Delsarte–Yudin bounds for 45 axes on ℝP⁸ with the Yukawa repulsion exp(−4r)/r

N = 45 undirected axes in ℝ⁹ act as classical particles. Two at an angle θ have the distance r = sin θ. The energy E sums exp(−4r)/r over all 990 pairs, and E₀ is its minimum.

Bounds are rounded outwards (lower ones down, upper ones up). Gaps come from the printed bounds.

Write exp(−4r)/r as f(t), with t = cos²θ. The zonal polynomials of ℝP⁸ are P₁ = (9t − 1)/8, P₂ = (143t² − 66t + 3)/80, P₃ = (221t³ − 195t² + 39t − 1)/64, P₄ = (969t⁴ − 1292t³ + 510t² − 60t + 1)/128, … By the addition theorem, each structure factor S_k = 1 + (2/45) Σ_pairs P_k(t) is a sum of squares. For h = Σ c_k P_k,
E = 1012.5 c₀ − 22.5 h(1) + Σ_pairs (f − h) + 22.5 Σ_(k≥1) c_k S_k,
so E₀ ≥ 1012.5 c₀ − 22.5 h(1) if h ≤ f and c₁, c₂, … ≥ 0.

Where should h touch f? The uniform moments are ⟨t^j⟩ = 1/9, 1/33, … If S₁ to S_m vanished, a particle's 44 partners would have Σ t^j = 45⟨t^j⟩ − 1 = 4, 4/11, … up to j = m. Rule m, the Gauss or Radau quadrature for these sums, puts w partners at each root t of a polynomial. As f's derivatives are nonnegative, its Hermite interpolant there is an h ≤ f. Each has c_k ≥ 0, and proves E₀ ≥ 22.5 Σ w f. The last column is the rule's own 1 + Σ w P_(m+1)(t), which no real configuration can make negative. All entries are calculated from the unrounded t and w.
m | polynomial | t (w) | f(t) | lower bound | S_(m+1)
1 | 11t − 1 | 1/11 (44) | 0.02314 | 22.9085 | 0
The rule for m = 2 is the same. Rule 1 has S₃ = 1.8, S₄ = 0.61, S₅ = 1.1, S₆ = 0.99, S₇ = 0.95, and nothing negative up to k = 12, so by duality those degrees add nothing.

The tangent at t = 0.1 is, to 7 decimals,
h = 0.0237054 + 0.063145(t − 0.1)
= 0.0173909 + 0.063145t
= 0.024407 + 0.0561289 P₁.
Here f − h = (t − 0.1)² f⁽²⁾(ξ)/2 ≥ 0, h(1) = 0.0805359 and E₀ ≥ 22.900.

The best of 1000 numerical descents has, numerically, 2 kinds of site (25 + 20). Its pairs lie at t = 0.05663 (×200), 0.05696 (×100), 0.07231 (×30), 0.08916 (×300), 0.10763 (×200), 0.13363 (×60), 0.14517 (×100), where f = 0.02115, 0.02117, 0.02203, 0.02303, 0.02419, 0.02595, 0.02679 (at the unrounded t). Its verified energy gives 22.9085 ≤ E₀ ≤ 22.9935. Random positions average 27.793, so the correlation energy (the amount that the upper bound saves) is 4.800. Relative to the correlation energy, the gap is 1.8% at degree 1.

Of the remaining gap of 0.0850, Σ (f − h) supplies over 99.9% (all shares are uncertified, and from unrounded values). Here the trial's pairs are assigned to the relaxed optimum's nearest shell in t:
r | partners, relaxed | partners, trial | share of gap
0.953 | 44.0 | 44 | over 99.9%
The S_k supply under 0.1%. Forbidding P_k at degree 1 adds the last column to the relative gap. A 0 means zero within the solvers' tolerance.
k | c_k | relaxed S_k | trial S_k | share of gap | loss
1 | 0.0545 | 0 | 5.4×10⁻⁶ | under 0.1% | 100%

No slack term can exceed the gap, so a ground state has every r ≥ 0.61 (by interval bounds on the last f − h; the trial's least is 0.925) and S₁ ≤ 0.0850/(22.5c₁) ≤ 0.070.